Glauber dynamics of the Blume–Capel model on the martini lattice

Every site of the martini lattice, a honeycomb with every second site replaced by a triangle (each triangle site has 2 triangle bonds and 1 linking bond; each lone site has 3 linking bonds) has a spin +, 0 or −. A configuration's weight has a factor 3/5 per triangle bond that is ++ or −− (its inverse if +−), 4/3 per linking bond that is ++ or −− (its inverse if +−) and 2 per nonzero spin. At rate 1 each site is redrawn given the rest. Bound the generator's least nonzero decay rate Δ, for all large periodic systems whose sides are multiples of 6 cells.

All bounds and ranges are rounded outwards (lower limits down, upper ones up). The percentage width comes from the printed bounds.

Dobrushin's bound. A one-site difference between two coupled copies heals at rate 1. It spreads to a neighbour no faster than its influence, the total variation by which it changes that neighbour's law. So Δ ≥ 1 − Σ influence. Throughout, outside neighbours are treated as independent, even if shared or adjacent, which only adds cases. A site's law, as one neighbour (the partner) changes, with one row for each value of its odds, up to symmetry:
other neighbours | odds +:0:− without the partner | odds if the partner is +, 0, − | influence (decimals rounded up)
triangle site, triangle bond:
triangle 0, linking 0 | 2:1:2 | 18:15:50, 2:1:2, 50:15:18 | 32/83
triangle 0, linking + | 16:6:9 | 16:10:25, 16:6:9, 400:90:81 | 0.3868
triangle +, linking − | 81:90:400 | 729:1350:10000, 81:90:400, 9:6:16 | 0.3118
triangle +, linking 0 | 18:15:50 | 162:225:1250, 18:15:50, 2:1:2 | 2976/8185
triangle +, linking + | 16:10:25 | 144:150:625, 16:10:25, 16:6:9 | 0.3898
triangle site, linking bond:
triangle +− | 2:1:2 | 16:6:9, 2:1:2, 9:6:16 | 7/31
triangle +0 | 18:15:50 | 16:10:25, 18:15:50, 81:90:400 | 0.2104
triangle ++ | 162:225:1250 | 144:150:625, 162:225:1250, 729:1350:10000 | 0.1478
lone site, linking bond:
linking +− | 2:1:2 | 16:6:9, 2:1:2, 9:6:16 | 7/31
linking +0 | 16:6:9 | 256:72:81, 16:6:9, 2:1:2 | 462/2045
linking ++ | 256:72:81 | 4096:864:729, 256:72:81, 16:6:9 | 0.2039
With the largest influences rounded up, weighting triangle and lone sites 11:8 multiplies each term by the neighbour's weight over the site's, and 1 − max(2·0.3898 + (8/11)·0.226, (33/8)·7/31) gives Δ ≥ 0.0560.

Pairs. Minus the generator is a sum H of projectors hₓ = 1 − (conditional average over site x), which commute unless adjacent, so H² ≥ H + Σ{h,h′} over bonds. Also {h,h′} ≥ −c(th + h′/t) for any t > 0, with c the two sites' maximal correlation given the rest. The largest distinct values:
bond | their odds without each other | joint weights | c²
triangle | 16:10:25, 16:10:25 | [[2304,2400,10000], [2400,1500,3750], [10000,3750,5625]] | 0.141
triangle | 16:10:25, 2:1:2 | [[288,240,800], [300,150,300], [1250,375,450]] | 0.144
triangle | 16:6:9, 2:1:2 | [[288,240,800], [180,90,180], [450,135,162]] | 0.142
triangle | 2:1:2, 2:1:2 | [[36,30,100], [30,15,30], [100,30,36]] | 1024/6889
linking | 18:15:50, 16:6:9 | [[256,72,81], [160,60,90], [400,200,400]] | 0.0413
linking | 18:15:50, 2:1:2 | [[144,54,81], [90,45,90], [225,150,400]] | 0.0431
linking | 2:1:2, 16:6:9 | [[256,72,81], [96,36,54], [144,72,144]] | 0.0483
linking | 2:1:2, 2:1:2 | [[16,6,9], [6,3,6], [9,6,16]] | 49/961
So c ≤ 32/83 on triangle bonds and 7/31 on linking bonds. Then weighting triangle and lone sites 11:8 multiplies each term by the neighbour's weight over the site's, and 1 − max(2·32/83 + (8/11)·7/31, (33/8)·7/31) gives Δ ≥ 0.0646.

The coefficient of h may depend on the other sites, which h leaves alone. An exact check shows {h,h′} + ah + a′h′ ≥ 0 with these a, listed by the site's odds without its partner, for partner +, 0, −:
triangle site, triangle bond: 16:10:25 → 0.39, 0.32, 0.4; 18:15:50 → 0.37, 0.32, 0.34; 81:90:400 → 0.32, 0.29, 0.28; 400:90:81 → 0.28, 0.29, 0.32; 50:15:18 → 0.34, 0.32, 0.37; 25:10:16 → 0.4, 0.32, 0.39; 16:6:9 → 0.37, 0.34, 0.42; 2:1:2 → 0.4, 0.34, 0.4; 9:6:16 → 0.42, 0.34, 0.37
lone site, linking bond: 256:72:81 → 0.28, 0.24, 0.23; 16:6:9 → 0.3, 0.27, 0.28; 2:1:2 → 0.31, 0.28, 0.31; 9:6:16 → 0.28, 0.27, 0.3; 81:72:256 → 0.23, 0.24, 0.28
triangle site, linking bond: 162:225:1250 → 0.08, 0.1, 0.22; 18:15:50 → 0.16, 0.13, 0.14; 2:1:2 → 0.17, 0.18, 0.17; 50:15:18 → 0.14, 0.13, 0.16; 1250:225:162 → 0.22, 0.1, 0.08
Over its bonds, a site's a add up, for example, to 2·0.39 + 0.08 = 0.86 amid triangle ++, linking + (triangle); 0.32 + 0.37 + 0.16 = 0.85 amid triangle +0, linking + (triangle); 0.4 + 0.28 + 0.17 = 0.85 amid triangle +−, linking + (triangle); 0.34 + 0.34 + 0.18 = 0.86 amid triangle +−, linking 0 (triangle); 0.28 + 0.4 + 0.17 = 0.85 amid triangle +−, linking − (triangle); 0.32 + 0.37 + 0.16 = 0.85 amid triangle 0−, linking − (triangle); 2·0.39 + 0.08 = 0.86 amid triangle −−, linking − (triangle). The largest possible sum is 0.86, so Δ ≥ 0.14.

Clusters. A semidefinite program shares the products in H² among the bonds and the connected sets of k sites, so that each set's Σb{h,h′} + Σah is ≥ 0 for every boundary. Then Δ ≥ 1 − Σa, summed over the sets that contain a site.
k | shapes | boundary cases | Δ ≥ (each a constant) | Δ ≥ (each a depends on the neighbours) | unknowns in the latter | seconds
2 | 2 | 70 | 0.0652 | 0.161 | 57 | 0.1
3 | 3 | 260 | 0.418 | 0.438 | 183 | 6
Without the positive products of non-neighbours, k = 3 gives 0.434.

Upper bound. Δ ≤ ⟨H²⟩/⟨H⟩ for any test function. Take Σεₓuₓ, with u = 1, 0, −1 on +, 0, − and ε having phases in multiples of π/3 whose differences have mean cosine −1/2 on triangle bonds and 1 on linking bonds (averaging over the pattern's symmetric images gives every such bond that mean). With dₓ = hₓuₓ, the ratio is 1 + 2Σ_bonds Re(ε*ε′)⟨dd′⟩/Σ_sites |ε|²⟨d²⟩. Each average lies between its extremes over all boundary conditions of a surrounding patch:
patch | ⟨d²⟩ triangle | ⟨d²⟩ lone | ⟨dd′⟩ triangle | ⟨dd′⟩ linking | Δ ≤
6 sites (0.03 s) | 0.633 to 0.653 | 0.651 to 0.73 | 0.21 to 0.219 | −0.142 to −0.123 | 0.492
10 sites (0.07 s) | 0.641 to 0.649 | 0.694 to 0.7 | 0.212 to 0.216 | −0.135 to −0.131 | 0.463
12 sites (0.4 s) | 0.642 to 0.648 | 0.696 to 0.7 | 0.212 to 0.215 | −0.135 to −0.132 | 0.460
Per cell, the last is 1 + (−3·0.212 − 6·0.132)/(3·0.648 + 0.7). So 0.438 ≤ Δ ≤ 0.460, a width of 4.8% of the upper bound.